Quantum bond vibrations in a C₂₀H₁₄ skeleton with two six-membered rings and two seven-membered rings

In a Su–Schrieffer–Heeger model without Coulomb terms, 20 π electrons in all, each of spin ½, move on 20 carbon atoms, bonded along 1–2–3–4–5–6–7–8–9–10–11–1, 4–10, 5–16–15–14–13–12–6, 13–20–19–18–17–14. The one-electron matrix h has −t on each of the 23 bonds, and each t is the coordinate of its own untruncated oscillator, with the potential (t − 1)²/κ and the quantum ω. In units of an unstrained bond's hopping, κ = 0.5 and ω = 0.2. Enclose the ground energy E, counted from the free oscillators' zero-point energy.

Bounds are rounded outwards (lower ones down, upper ones up), and both terms of a bond's energy are rounded so as to lower it. The tables' gaps come from the printed numbers.

At t = 1, det(x + h) = x(x² − x − 1)(x² − 2)(x⁵ − 6x³ + 5x + 1)(x¹⁰ + x⁹ − 13x⁸ − 12x⁷ + 59x⁶ + 46x⁵ − 118x⁴ − 67x³ + 108x² + 32x − 38). The occupied Hückel levels are −2.445, −2.210, −1.829, −1.618, −1.414, −1.281, −1.113, −0.891, −0.771, 0, which before rounding give −27.142. A Lewis structure that doubles 1–11, 2–3, 4–5, 6–12, 7–8, 9–10, 13–20, 14–17, 15–16, 18–19, at t = 1.5, gives E ≤ −10·2.5 = −25.

At any geometry the electrons' energy is at least −tr|X|, with X = h − μ, and tr|X| ≤ tr(A + XA⁻¹X)/2 for every matrix A > 0. That is quadratic in the t's, so H lies above a set of softened harmonic oscillators. For μ = 0 and a diagonal A, each atom adds −A/2. A bond gains −ct², with c the mean of 1/A on its two atoms, and its ground energy is −c/(1 − κc) + (ω/2)(√(1 − κc) − 1).
A = 2, as in McClelland's bound, gives E ≥ −20·1 − 23(0.6667 + 0.0134) = −35.6423. Better, take A = 1.9 on the 14 atoms with two bonds and 2.3 on the six atoms with three bonds:
nine bonds of type 2–2: c = 10/19, 1 − κc = 14/19, energy −0.7143 − 0.0142
ten bonds of type 2–3: c = 210/437, 1 − κc = 332/437, energy −0.6326 − 0.0129
four bonds of type 3–3: c = 10/23, 1 − κc = 18/23, energy −0.5556 − 0.0116
So E ≥ −(14·1.9 + 6·2.3)/2 − 9·0.7285 − 10·0.6455 − 4·0.5672 = −35.4803.

From above, relaxing the bonds to t = 1 + κp, with p the bond order, moves the levels to −3.12, −2.85, −2.38, −2.12, −1.85, −1.66, −1.44, −1.19, −1.04, −6e-4, at an elastic cost of 4.081. From the unrounded levels, that determinant gives E ≤ −31.216, and mixing in states with one phonon and one electron–hole pair gives E ≤ −31.344 (30 ms). The unrounded levels' HOMO–LUMO gap goes from 0.211 to 0.288. The tables give upper minus lower bound relative to the upper bound's gain over Hückel, here 4.202. The choice A = |X|, with μ at the Fermi level, makes the inequality exact at one geometry. At the relaxed one its diagonal is 1.75, 1.74, 1.71, 1.98, 1.87, 2.01, 1.56, 1.74, 1.55, 2.02, 1.69, 1.50, 2.02, 1.99, 1.61, 1.69, 1.71, 1.73, 1.75, 1.69. The first two rows are worked above, and the last bound is a separate certificate with a full matrix A.
A | E ≥ | gap
a number | −35.6423 | 102%
by number of bonds | −35.4803 | 98%
|X| with every t ≈ 1.29 | no bound: the oscillators are unstable | undefined
|X| at the relaxed geometry | no bound: the oscillators are unstable | undefined
optimized (20 ms) | −31.883 | 13%

The optimized A leaves frequencies of 0.56 to 0.88 times ω. Against the determinant it loses 0.667, 16% of that in the potential's minimum and 84% in zero-point energy, while the phonon admixture gains 0.128. Uncertified:
bonds | Hückel p | relaxed t | mean t in the lower bound
1–2 | 0.62 | 1.30 | 1.30
1–11 | 0.70 | 1.36 | 1.35
2–3 | 0.69 | 1.35 | 1.34
3–4 | 0.60 | 1.29 | 1.29
4–5 | 0.46 | 1.23 | 1.23
4–10 | 0.50 | 1.25 | 1.25
5–6 | 0.50 | 1.25 | 1.23
5–16 | 0.56 | 1.27 | 1.28
6–7 | 0.52 | 1.25 | 1.26
6–12 | 0.57 | 1.29 | 1.29
7–8 | 0.66 | 1.34 | 1.32
8–9 | 0.65 | 1.32 | 1.33
9–10 | 0.53 | 1.27 | 1.25
10–11 | 0.57 | 1.28 | 1.28
12–13 | 0.57 | 1.28 | 1.27
13–14 | 0.48 | 1.25 | 1.24
13–20 | 0.55 | 1.27 | 1.28
14–15 | 0.52 | 1.25 | 1.25
14–17 | 0.58 | 1.29 | 1.29
15–16 | 0.71 | 1.37 | 1.35
17–18 | 0.70 | 1.35 | 1.34
18–19 | 0.61 | 1.30 | 1.30
19–20 | 0.71 | 1.36 | 1.35

one change | range of relaxed t | E ≥, relaxed A | E ≥, optimized A | E ≤ | gap
ω = 0.03 | as above | unstable | −31.348 | −31.239 | 2.7%
ω = 0.3 | as above | unstable | −32.151 | −31.395 | 18%
ω = 0.5 | as above | unstable | −32.644 | −31.483 | 27%
ω = 1 | as above | unstable | −33.744 | −31.654 | 46%
κ = 0.1 | 1.05 to 1.07 | −28.142 | −28.123 | −27.988 | 16%
κ = 0.2 | 1.09 to 1.14 | −29.143 | −29.080 | −28.830 | 15%
κ = 0.3 | 1.14 to 1.22 | −30.152 | −30.023 | −29.670 | 14%
κ = 1.2 | 1.40 to 2.04 | unstable | −38.285 | −37.250 | 10%
κ = 1.5 | 1.46 to 2.34 | unstable | −41.021 | −39.857 | 9.2%